A particle in a hexomino with one partition

· A ·
B C D
E F ·

A to F are unit squares. A wall of zero thickness stands between B and C. Bound the lowest eigenvalue λ of the continuum −∇² in the lettered region, with ψ = 0 on its walls. Is the five-point finite-difference eigenvalue a bound here?

Bounds are rounded outwards (lower ones down, upper ones up). Gaps and percentages come from the printed bounds.

Enlarging the region lowers λ, so the enclosing 3×3 box gives λ ≥ π²(1/9 + 1/9) ≥ 2.193. Rounding it into a disc of the same area 6 also lowers it (Faber–Krahn), so λ ≥ 2.4048²π/6 ≥ 3.028. Along a wall-to-wall chord of length ℓ, the kinetic energy is at least π²/ℓ² per unit probability. Summed over the axis-parallel chords through a point, 1/ℓ² is 1/9 + 1/4 = 13/36 in C and F; 1/4 + 1/4 = 1/2 in E; 1/9 + 1 = 10/9 in A; 1/4 + 1 = 5/4 in B and D. So λ ≥ 13π²/36 ≥ 3.564.

The inscribed 1×3 rectangle ACF gives λ ≤ 10π²/9 ≤ 10.97. A better trial state mixes the normalized ground states of four rectangles, each extended by zero: u₁ on ACF (1×3, level 10.97), u₂ on BE (1×2, level 12.34), u₃ on CD (2×1, level 12.34) and u₄ on EF (2×1, level 12.34). Where they overlap, (∫uᵢuⱼ, ∫∇uᵢ·∇uⱼ) is (0.429, 1.54) for u₁u₃; (0.214, 0.767) for u₁u₄; (0.360, 1.78) for u₂u₄. These are rounded to the safe side, and ψ = 10u₁ + 2u₂ + 7u₃ + 4u₄ has ∫ψ² ≥ 251.94 and ∫|∇ψ|² ≤ 2253.9, so λ ≤ 8.947.

Hersch's method gives each shared edge its own number p, and adds p∫ψ² over that edge to the energy on one side and −p∫ψ² on the other, which changes nothing in total. Each square then separates into intervals with these Robin coefficients at their ends (∞ at walls), and λ is at least the lowest square's level. The table gives each interval's two coefficients and its ground state, with rounded constants and coordinates measured within the square, and adds up the exact levels, each rounded down.

square | x ends: ground state | y ends: ground state | level ≥
A | (∞, ∞): sin(πx) | (−2, ∞): sinh(1.92(1−y)) | 9.86 − 3.67 = 6.19
B | (∞, ∞): sin(πx) | (−2, ∞): sinh(1.92(1−y)) | 9.86 − 3.67 = 6.19
C | (∞, 2): sin(2.29x) | (−0.1, 2): sin(1.01(1−y) + 0.47) | 5.23 + 1.01 = 6.24
D | (−2, ∞): sinh(1.92(1−x)) | (∞, ∞): sin(πy) | −3.67 + 9.86 = 6.19
E | (∞, −0.6): sin(1.05x) | (∞, 2): sin(2.29y) | 1.10 + 5.23 = 6.33
F | (0.6, ∞): sin(1.88(1−x)) | (∞, 0.1): sin(1.63y) | 3.53 + 2.66 = 6.19

Hence λ ≥ 6.19, set by A, B, D and F. Subdividing tightens this. Each row below uses the optimal p on its grid for the lower bound, and Rayleigh–Ritz with piecewise biquadratic functions for the upper one. Graded parts grow as 1:3:5:… from both ends.

parts per side | numbers p | functions | lower | upper | gap/upper | time
1 | 5 | 11 | 6.24 | 7.87 | 21% | 6 ms
2 equal | 34 | 69 | 6.66 | 7.68 | 13% | 10 ms
4 equal | 164 | 329 | 7.04 | 7.57 | 7.0% | 20 ms
8 equal | 712 | 1425 | 7.26 | 7.53 | 3.6% | 70 ms
8 graded | 712 | 1425 | 7.37 | 7.49 | 1.6% | 70 ms
16 graded | 2960 | 5921 | 7.445 | 7.481 | 0.48% | 0.3 s

The certificate's 6.19 closes 67% of the gap between the chords' 3.564 and the upper bound 7.481.

On a box, the five-point Laplacian always underestimates λ. On this region it gives, in floating point:

spacing | inner points | eigenvalue | verdict
1/2 | 11 | 7.788 | too high
1/3 | 34 | 7.922 | too high
1/4 | 69 | 7.877 | too high
1/6 | 175 | 7.776 | too high
1/8 | 329 | 7.709 | too high
1/12 | 781 | 7.635 | too high
1/16 | 1425 | 7.596 | too high
1/24 | 3289 | 7.556 | too high

So it is not a lower bound here.